A spin-1 Coulomb problem with Rashba coupling, in a Zeeman field

In effective atomic units, H = ½p² + 0.2(S_xp_y − S_yp_x) − 0.2S_z − 1/r, with spin-1 matrices S. Enclose E, the lowest level with J_z = L_z + S_z = 2 and odd parity in z, in the 3D continuum.

Bounds, including intermediate ones, are rounded outwards (lower ones down, upper ones up). Gaps and percentages come from the printed numbers.

Without the attraction, H₀ has the lowest band ½p² − √((0.2p_y)² + (0.2p_x)² + 0.2²). At its minimum the spin lies along the field, and the energy is E₀ = −0.2.

Absorbing the coupling into a matrix gauge field costs at most (0.04 + 0.04)/2, so the diamagnetic inequality in z > 0 gives E ≥ −0.125 − 0.04 − 0.2 = −0.365. Giving 0.405p² to the attraction puts its lowest level in this sector, n = 3, at −(1/18)/0.81. Then the band of H₀ − 0.405p² starts at −0.2²/0.38 − 0.19·0.2²/0.08 ≥ −0.20027. Together, E ≥ −0.26886. From above, the trial function r² e^(−λr) with nℓ, m, spin = 3d, 1, +1 has ⟨H⟩ = 0.5λ² − (1/3)λ − 0.2, and λ = 0.33 gives E ≤ −0.25555.

To prove E ≥ ε, show that H − ε has no negative eigenvalue. For a share t of the kinetic energy, write H − ε = [t(p² + λ²)/2 − 1/r] + W. The bracket is diagonal in the Sturmians, which are Coulomb functions with the common exponent λ and ⟨1/r⟩ = 1. Its entries are tλn − 1, with n = radial nodes + ℓ + 1, so only the first few are negative. If W ≥ 0, then W ≥ WP(PWP)⁻¹PW for any projector P (Aronszajn), and with P on a few Sturmians that leaves a finite matrix. For one function φ, with w = ⟨s, Wφ⟩ on each Sturmian s, the determinant changes sign, so that one negative eigenvalue is lifted, if ⟨φ, Wφ⟩ + Σw²/(tλn − 1) < 0. Sturmians left out of a table have w = 0.

Take t = 0.811, λ = 0.4 and ε = −0.2657. Then the band of H₀ − 0.4055p² starts at −0.2²/0.378 − 0.189·0.2²/0.08 ≥ −0.20033. That is at least ε + tλ²/2 = −0.20082, so W ≥ 0. For the single Sturmian φ with nℓ, m, spin = 3d, 1, +1,
  Wφ = [0.2268/r + 0.1857 + 0.2(S_xp_y − S_yp_x) − 0.2S_z]φ.
The table has each operator's element between s and φ at λ = 1. By scaling, w is their sum with the weights 0.1857/0.4 = 0.46425, 0.2 and −0.2/0.4 = −0.5, plus 0.2268 for s = φ.
s (nℓ, m, spin) | overlap | S_xp_y − S_yp_x | S_z | w | tλn − 1 | w²/(tλn − 1)
3d, 1, +1 | 3 | 0 | 3 | 0.11955 | −0.0268 | −0.53329
4d, 1, +1 | −√6/2 | 0 | −√6/2 | 0.043785 | 0.2976 | 0.0064420
4f, 2, 0 | 0 | −√3 | 0 | −0.34641 | 0.2976 | 0.40323
The last column and ⟨φ, Wφ⟩ = 0.11955 add up to −0.0041 < 0. That lifts the bracket's only negative entry, so E ≥ −0.2657.

A mixture φ = Σ c·s does better, at t = 0.77, λ = 0.4 and ε = −0.2623. Then the band of H₀ − 0.385p² starts at −0.2. That covers ε + tλ²/2 = −0.2007. With ⟨X⟩ for ⟨s, Xφ⟩ at λ = 0.4,
  w = ⟨s, Wφ⟩ = 0.092·n·c + 0.1823⟨1⟩ + 0.2⟨S_xp_y − S_yp_x⟩ − 0.2⟨S_z⟩.
s (nℓ, m, spin) | c | ⟨1⟩ | ⟨S_xp_y − S_yp_x⟩ | ⟨S_z⟩ | w | tλn − 1 | w²/(tλn − 1)
3d, 1, +1 | 15 | 118.62 | −3.4641 | 118.62 | 1.3476 | −0.076 | −23.895
4d, 1, +1 | −2 | −65.928 | 0 | −65.928 | 0.43093 | 0.232 | 0.80043
4f, 2, 0 | 2 | 20.0000 | −25.9808 | 0 | −0.81416 | 0.232 | 2.8571
5d, 1, +1 | 0 | 9.3541 | 0.75593 | 9.3541 | −0.014382 | 0.54 | 3.83e-4
5f, 2, 0 | 0 | −7.0711 | 4.0000 | 0 | −0.48906 | 0.54 | 0.44293
5g, 3, −1 | 0 | 0 | −4.8990 | 0 | −0.97980 | 0.54 | 1.7778
5g, 1, +1 | 0 | 0 | −1.8516 | 0 | −0.37032 | 0.54 | 0.25396
Here Σ cw = 17.72 and the last column sums to −17.76. Their total is negative, so E ≥ −0.2623.

Now P takes all Sturmians with n ≤ N. The upper bound is Rayleigh–Ritz's in the same shells, with its own λ, and both are checked in interval arithmetic.
N | functions | λ | t | lower | upper | gap/binding | seconds, given λ
3 | 1 | 0.4 | 0.811 | −0.2657 | −0.2554 | 0.17 | 0.01
4 | 3 | 0.4 | 0.77 | −0.26225 | −0.26106 | 0.019 | 0.009
5 | 7 | 0.4 | 0.76 | −0.261469 | −0.261341 | 0.0021 | 0.009
7 | 19 | 0.5 | 0.49 | −0.26137767 | −0.26137677 | 1.5e-5 | 0.01
9 | 37 | 0.5 | 0.49 | −0.2613772807 | −0.2613772782 | 4.1e-8 | 0.01
The binding energy obeys 0.0613772782 ≤ E₀ − E ≤ 0.0613772807, and relative gaps use its lower end. The earlier lower bounds fall short of the best upper one by 169% (diamagnetic inequality), 12% (shared kinetic energy), 7.0% (one-function projection) and 1.5% (mixture).

Perturbation theory from −1/18 adds −0.2 at first order, and −0.04 (ℓ = 3) at second order. Its total, −0.2956, is below the best lower bound by 56% of the binding energy.

Keeping only the lowest angular momenta, at N = 7 and the same λ, with t searched afresh:
max ℓ | its weight in ψ at N = 9 (uncertified) | lower | upper
2 | 0.9716 | −0.278 | −0.2555
3 | 0.0257 | −0.2637 | −0.26112
4 | 0.0026 | −0.261439 | −0.261362
5 | 5.4e-5 | −0.2613797 | −0.26137629

The best Ritz function's moments (uncertified), with the first trial's in brackets, are ⟨1/r⟩ ≈ 0.121 (0.110), ⟨r⟩ ≈ 9.64 (10.6), ⟨S_xp_y − S_yp_x⟩ ≈ −0.0637 (0) and ⟨S_z⟩ ≈ 0.974 (1.00).

Other levels, bounded the same way:
sector | level | lower | upper | level − E ≥ | ≤
J_z = 1, even in z | 1 | −0.714680 | −0.714673 | −0.453303 | −0.453295
J_z = 0, even in z | 1 | −0.544984 | −0.544961 | −0.283607 | −0.283583
J_z = 2, even in z | 1 | −0.338216 | −0.338215 | −0.076839 | −0.076837

Varying the Zeeman field:
Zeeman field | E₀ | binding at least | at most
0 | −0.02 | 0.070943 | 0.070945
0.1 | −0.1 | 0.066066 | 0.066067
0.2 | −0.2 | 0.061377 | 0.061378
0.4 | −0.4 | 0.058602 | 0.058603
0.8 | −0.8 | 0.057111 | 0.057112